A four-state model of the double occupancy of S1 in thiopyrylium, bounded by hand

Thiopyrylium, C₅H₅S⁺, is the planar ring S–CH–CH–CH–CH–CH, numbered 1 to 6 in that order. The ring atoms lie on a circle in the yz plane, with z pointing from its centre to S1 and numbers increasing from +z towards +y, and outside bonds are radial. Its bonds, and their symmetric copies, are S1–C2 = 1.69, C2–C3 = 1.39, C3–C4 = 1.40 and C–H = 1.09 Å. Take the Coulomb Hamiltonian Ĥ of 6 π electrons (44 more are frozen) in 6 orbitals: π₁² π₂² π₃² of Hartree–Fock (RHF) in cc-pVDZ, and the 3 virtual π combinations closest to the STO-3G space. A is the double occupancy of S1, n↑n↓ in its atomic π orbital. Atomic orbitals are the valence STO-3G functions, projected on the active orbitals and Löwdin-orthogonalized.

Keep only the RHF determinant Φ and the normalized parts π₂² → π₄² of ĤΦ, π₂ → π₄ of AΦ and π₂ π₃ → π₄ π₅ of ĤΦ. In that order, rounding defines a finite model. With rows separated by semicolons, the energy above Φ's, in 0.01 Eh, is
H = [0, 7, 0, 8; 7, 57, −1, 3; 0, −1, 33, −4; 8, 3, −4, 74],
and A = 0.5374 + 0.01B, with
B = [0, 10, 32, 0; 10, −22, 25, 0; 32, 25, −3, 0; 0, 0, 0, −9].
Enclose ⟨B⟩ in the lowest eigenvector ψ of H, whose eigenvalue is E₀. Bounds are rounded outwards.

The bounds on s² and 2sΔ, and the second proof's energy U, are rounded up before they are used. Widths and the percentage come from the printed numbers.

Without its first row and column, H has Gershgorin discs that start at 57 − 1 − 3 = 53, 33 − 1 − 4 = 28 and 74 − 3 − 4 = 67. By interlacing, its second eigenvalue is at least β = 28. The discs of B give −60 ≤ B ≤ 54. A trial vector with mean energy U and variance σ² is within an angle of ψ whose sine s obeys s² ≤ σ²/(σ² + (β − U)²). If B has mean b and variance Δ² in it, splitting ψ along and across it gives b − 2sΔ − s²(b + 60) ≤ ⟨B⟩ ≤ b + 2sΔ + s²(54 − b).

Φ itself has U = b = 0, σ² = 7² + 8² = 113 and Δ² = 10² + 32² = 1124. So s² ≤ 113/(113 + 28²) ≈ 0.126, 2sΔ ≤ 23.9, and ⟨B⟩ lies in [−32, 31].

First-order perturbation theory gives (1, −7/57, 0/33, −8/74), and 20 times that rounds to v = (20, −2, 0, −2). Then v·v = 408, Hv = (−30, 20, 10, 6) and Bv = (−20, 244, 590, 18), so U = −652/408 ≈ −1.598039, σ² = 1436/408 − U² ≈ 0.96588, b = −924/408 ≈ −2.265 and Δ² = 408360/408 − b² ≈ 995.8. So s² ≤ 0.96588/(0.96588 + 29.598²) ≈ 0.00111, 2sΔ ≤ 2.11, and ⟨B⟩ lies in [−4.5, 0.0].

Correcting each entry but the first by its residual over H_ii − U gives (20, −2 − 16.8/58.6, −10/34.6, −2 − 2.8/75.6), and 5 times that rounds to v = (100, −11, −1, −10). Then v·v = 10222, Hv = (−157, 44, 18, 31) and Bv = (−142, 1217, 2928, 90), so U = −16512/10222 ≈ −1.615339, σ² = 27870/10222 − U² ≈ 0.11715, b = −31415/10222 ≈ −3.073 and Δ² = 10082537/10222 − b² ≈ 976.9. So s² ≤ 0.11715/(0.11715 + 29.615²) ≈ 0.000134, 2sΔ ≤ 0.724, and ⟨B⟩ lies in [−3.9, −2.3].

A second proof needs no gap. If H + λB − L is positive, its mean in ψ gives λ⟨B⟩ ≥ L − E₀ ≥ L − U, with U = −1.6153 from the last v. Each L is just under the lowest eigenvalue of H + λB, found numerically, at the best of 12 round λ of each sign. For λ = 0.01 and L = −1.655 that matrix is [1.655, 7.1, 0.32, 8; 7.1, 58.435, −0.75, 3; 0.32, −0.75, 34.625, −4; 8, 3, −4, 75.565]. Eliminating from the last row up, exactly but shown rounded, leaves [0.80805, 6.78239, 0.74348; 6.78239, 58.3159, −0.5912; 0.74348, −0.5912, 34.41326], then [0.79198, 6.79517; 6.79517, 58.30574], and finally 0.79198 − 6.79517²/58.30574 ≈ 5×10⁻⁵. All pivots are positive, so ⟨B⟩ ≥ (−1.655 + 1.6153)/0.01 = −3.97.

For λ = −0.01 and L = −1.5857 that matrix is [1.5857, 6.9, −0.32, 8; 6.9, 58.8057, −1.25, 3; −0.32, −1.25, 34.6157, −4; 8, 3, −4, 75.6757]. Eliminating from the last row up, exactly but shown rounded, leaves [0.73999, 6.58286, 0.10286; 6.58286, 58.68677, −1.09143; 0.10286, −1.09143, 34.40427], then [0.73968, 6.58612; 6.58612, 58.65215], and finally 0.73968 − 6.58612²/58.65215 ≈ 0.0001. All pivots are positive, so ⟨B⟩ ≤ (−1.5857 + 1.6153)/(−0.01) = −2.96.

The second proof's interval is 1.6 times narrower than the first proof's best. Together they put ⟨B⟩ in [−3.9, −2.96], and this model's ⟨A⟩ in [0.4984, 0.5078]. Diagonalization (uncertified) gives E₀ = −1.6176, a second eigenvalue of 32.6 against β = 28, and ⟨B⟩ = −3.469, of whose size the width is 27%. With all ¹A₁ states of these orbitals, ⟨A⟩ would be 0.452; the bounds cover neither the truncation nor the rounding.